A two-dimensional donor with Rashba and Dresselhaus couplings, in an in-plane Zeeman field

In effective atomic units, H = ½p² + 0.75σ_xp_y − 1.25σ_yp_x − 0.1σ_x − 1/r, with Pauli matrices σ. The Rashba and Dresselhaus constants are 1 and −0.25, with x along [110]. Enclose E, the lowest level with even parity under x → −x combined with σ_x, in the 2D continuum.

Bounds, including intermediate ones, are rounded outwards (lower ones down, upper ones up). Gaps and percentages come from the printed numbers.

Without the attraction, H₀ has the lowest band ½p² − √((0.75p_y − 0.1)² + (1.25p_x)²). At its minimum the spin makes an angle with the field whose cosine is 0.1, and the energy is E₀ = −1.25²/2 − 0.1²/2 = −0.78625. Below, a label (m, spin) stands for its normalized projection on the mirror sector, so that m = 0 with ↑ has the spinor (|↑⟩ + |↓⟩)/√2.

Absorbing the coupling into a matrix gauge field costs at most (0.5625 + 1.5625)/2, so the diamagnetic inequality gives E ≥ −2 − 1.0625 − 0.1 = −3.1625. Giving 0.305p² to the attraction puts its lowest level in this sector, n = 1/2, at −2/0.61. Then the band of H₀ − 0.305p² starts at −1.25²/0.78 − 0.39·0.1²/2 ≥ −2.006. Together, E ≥ −5.285. From above, the trial function e^(−λr) with n, m, spin = 1/2, 0, ↑ has ⟨H⟩ = 0.5λ² − 2λ − 0.1, and λ = 2 gives E ≤ −2.1.

To prove E ≥ ε, show that H − ε has no negative eigenvalue. For a share t of the kinetic energy, write H − ε = [t(p² + λ²)/2 − 1/r] + W. The bracket is diagonal in the Sturmians, which are Coulomb functions with the common exponent λ and ⟨1/r⟩ = 1. Its entries are tλn − 1, with n = radial nodes + |m| + ½, so only the first few are negative. If W ≥ 0, then W ≥ WP(PWP)⁻¹PW for any projector P (Aronszajn), and with P on a few Sturmians that leaves a finite matrix. For one function φ, with w = ⟨s, Wφ⟩ on each Sturmian s, the determinant changes sign, so that one negative eigenvalue is lifted, if ⟨φ, Wφ⟩ + Σw²/(tλn − 1) < 0. Sturmians left out of a table have w = 0.

Take t = 0.54, λ = 2.5 and ε = −3.39. Then the band of H₀ − 0.27p² starts at −1.25²/0.92 − 0.46·0.1²/2 ≥ −1.70067. That is at least ε + tλ²/2 = −1.7025, so W ≥ 0. For the single Sturmian φ with n, m, spin = 1/2, 0, ↑,
  Wφ = [0.575/r + 0.265 + 0.75σ_xp_y − 1.25σ_yp_x − 0.1σ_x]φ.
The table has each operator's element between s and φ at λ = 1. By scaling, w is their sum with the weights 0.265/2.5 = 0.106, 0.75, −1.25 and −0.1/2.5 = −0.04, plus 0.575 for s = φ.
s (n, m, spin) | overlap | σ_xp_y | σ_yp_x | σ_x | w | tλn − 1 | w²/(tλn − 1)
1/2, 0, ↑ | 1/2 | 0 | 0 | 1/2 | 0.6080 | −0.325 | −1.137
3/2, 0, ↑ | −1/2 | 0 | 0 | −1/2 | −0.03300 | 1.025 | 0.0011
3/2, 1, ↑ | 0 | √2/4 | √2/4 | 0 | −0.1768 | 1.025 | 0.03050
3/2, 1, ↓ | 0 | √2/4 | −√2/4 | 0 | 0.7071 | 1.025 | 0.4878
The last column and ⟨φ, Wφ⟩ = 0.6080 add up to −0.0096 < 0. That lifts the bracket's only negative entry, so E ≥ −3.39.

A mixture φ = Σ c·s does better, at t = 0.48, λ = 2.5 and ε = −3.07. Then the band of H₀ − 0.24p² starts at −1.25²/1.04 − 0.52·0.1²/2 ≥ −1.50501. That covers ε + tλ²/2 = −1.57. With ⟨X⟩ for ⟨s, Xφ⟩ at λ = 2.5,
  w = ⟨s, Wφ⟩ = 1.3·n·c − 0.055⟨1⟩ + 0.75⟨σ_xp_y⟩ − 1.25⟨σ_yp_x⟩ − 0.1⟨σ_x⟩.
s (n, m, spin) | c | ⟨1⟩ | ⟨σ_xp_y⟩ | ⟨σ_yp_x⟩ | ⟨σ_x⟩ | w | tλn − 1 | w²/(tλn − 1)
1/2, 0, ↑ | 20 | 4.0000 | −1.4142 | 2.1213 | 4.0000 | 8.6677 | −0.4 | −187.82
3/2, 0, ↑ | 0 | −3.6000 | 0 | 0 | −3.6000 | 0.55800 | 0.8 | 0.389
3/2, 1, ↑ | 1 | 0.60000 | 7.4246 | 7.4246 | −3.0000 | −1.4953 | 0.8 | 2.7949
3/2, 1, ↓ | −5 | −3.0000 | 7.4246 | −7.4246 | 0.60000 | 5.2042 | 0.8 | 33.855
5/2, 0, ↑ | −1 | −1.00000 | 1.41421 | −2.12132 | −1.00000 | 0.61731 | 2 | 0.191
5/2, 1, ↑ | 0 | −0.34641 | 0 | 0 | 1.7321 | −0.15416 | 2 | 0.0119
5/2, 1, ↓ | 0 | 1.73205 | 0 | 0 | −0.346410 | −0.060622 | 2 | 0.00184
5/2, 2, ↑ | 0 | 0 | −4.3301 | −4.3301 | 0 | 2.1651 | 2 | 2.3438
5/2, 2, ↓ | 0 | 0 | 0.86603 | −0.86603 | 0 | 1.7321 | 2 | 1.5001
7/2, 0, ↑ | 0 | 0.60000 | 0 | 0 | 0.60000 | −0.093000 | 3.2 | 0.00270
7/2, 1, ↑ | 0 | 0 | −0.86603 | −0.86603 | 0 | 0.43302 | 3.2 | 0.0586
7/2, 1, ↓ | 0 | 0 | −0.86603 | 0.86603 | 0 | −1.7321 | 3.2 | 0.938
Here Σ cw = 145.2 and the last column sums to −145.7. Their total is negative, so E ≥ −3.07.

Now P takes all Sturmians with n ≤ N. The upper bound is Rayleigh–Ritz's in the same shells, with its own λ, and both are checked in interval arithmetic.
N | functions | λ | t | lower | upper | gap/binding | seconds, given λ
1/2 | 1 | 2.6 | 0.52 | −3.39 | −2.10 | 0.57 | 0.009
3/2 | 4 | 2.5 | 0.48 | −3.066 | −2.969 | 0.043 | 0.009
5/2 | 9 | 2.5 | 0.48 | −3.0345 | −3.0241 | 0.0046 | 0.009
9/2 | 25 | 2.5 | 0.48 | −3.031462 | −3.031391 | 3.2e-5 | 0.01
13/2 | 49 | 2.5 | 0.48 | −3.03144281 | −3.03144237 | 2.0e-7 | 0.01
The binding energy obeys 2.24519237 ≤ E₀ − E ≤ 2.24519281, and relative gaps use its lower end. The earlier lower bounds fall short of the best upper one by 5.8% (diamagnetic inequality), 100% (shared kinetic energy), 16% (one-function projection) and 1.7% (mixture).

Perturbation theory from −2 adds −0.1 at first order, and −1.0625 (|m| = 1) at second order. Its total, −3.163, is below the best lower bound by 5.9% of the binding energy.

Keeping only the lowest angular momenta, at N = 9/2 and the same λ, with t searched afresh:
max abs(m) | its weight in ψ at N = 13/2 (uncertified) | lower | upper
0 | 0.7957 | −3.37 | −2.09
1 | 0.1966 | −3.047 | −3.004
2 | 0.0069 | −3.0326 | −3.0283
3 | 7.3e-4 | −3.031495 | −3.03131

The best Ritz function's moments (uncertified), with the first trial's in brackets, are ⟨1/r⟩ ≈ 4.16 (4.00), ⟨r⟩ ≈ 0.472 (0.500), ⟨σ_xp_y⟩ ≈ −0.520 (0), ⟨σ_yp_x⟩ ≈ 1.10 (0) and ⟨σ_x⟩ ≈ 0.697 (1.00).

Varying a factor on the coupling:
factor | E₀ | binding at least | at most
0.3 | −0.1253 | 2.0645 | 2.0646
0.7 | −0.3930 | 2.1785 | 2.1786
1 | −0.78625 | 2.2451 | 2.2452
1.4 | −2405/1568 | 2.3207 | 2.3208

The sector's lowest level of H + gσ_x is concave in g, and its slope is the mean ⟨σ_x⟩. So the chords between lower bounds at ±g and E ≤ −3.03144237 enclose that mean.
g | lower at g | lower at −g | mean ≥ | ≤
0.03 | −3.01064292 | −3.05248040 | 0.6933 | 0.7013
0.003 | −3.02935199 | −3.03353601 | 0.6967 | 0.6979
0.0003 | −3.03123362 | −3.03165203 | 0.6958 | 0.6989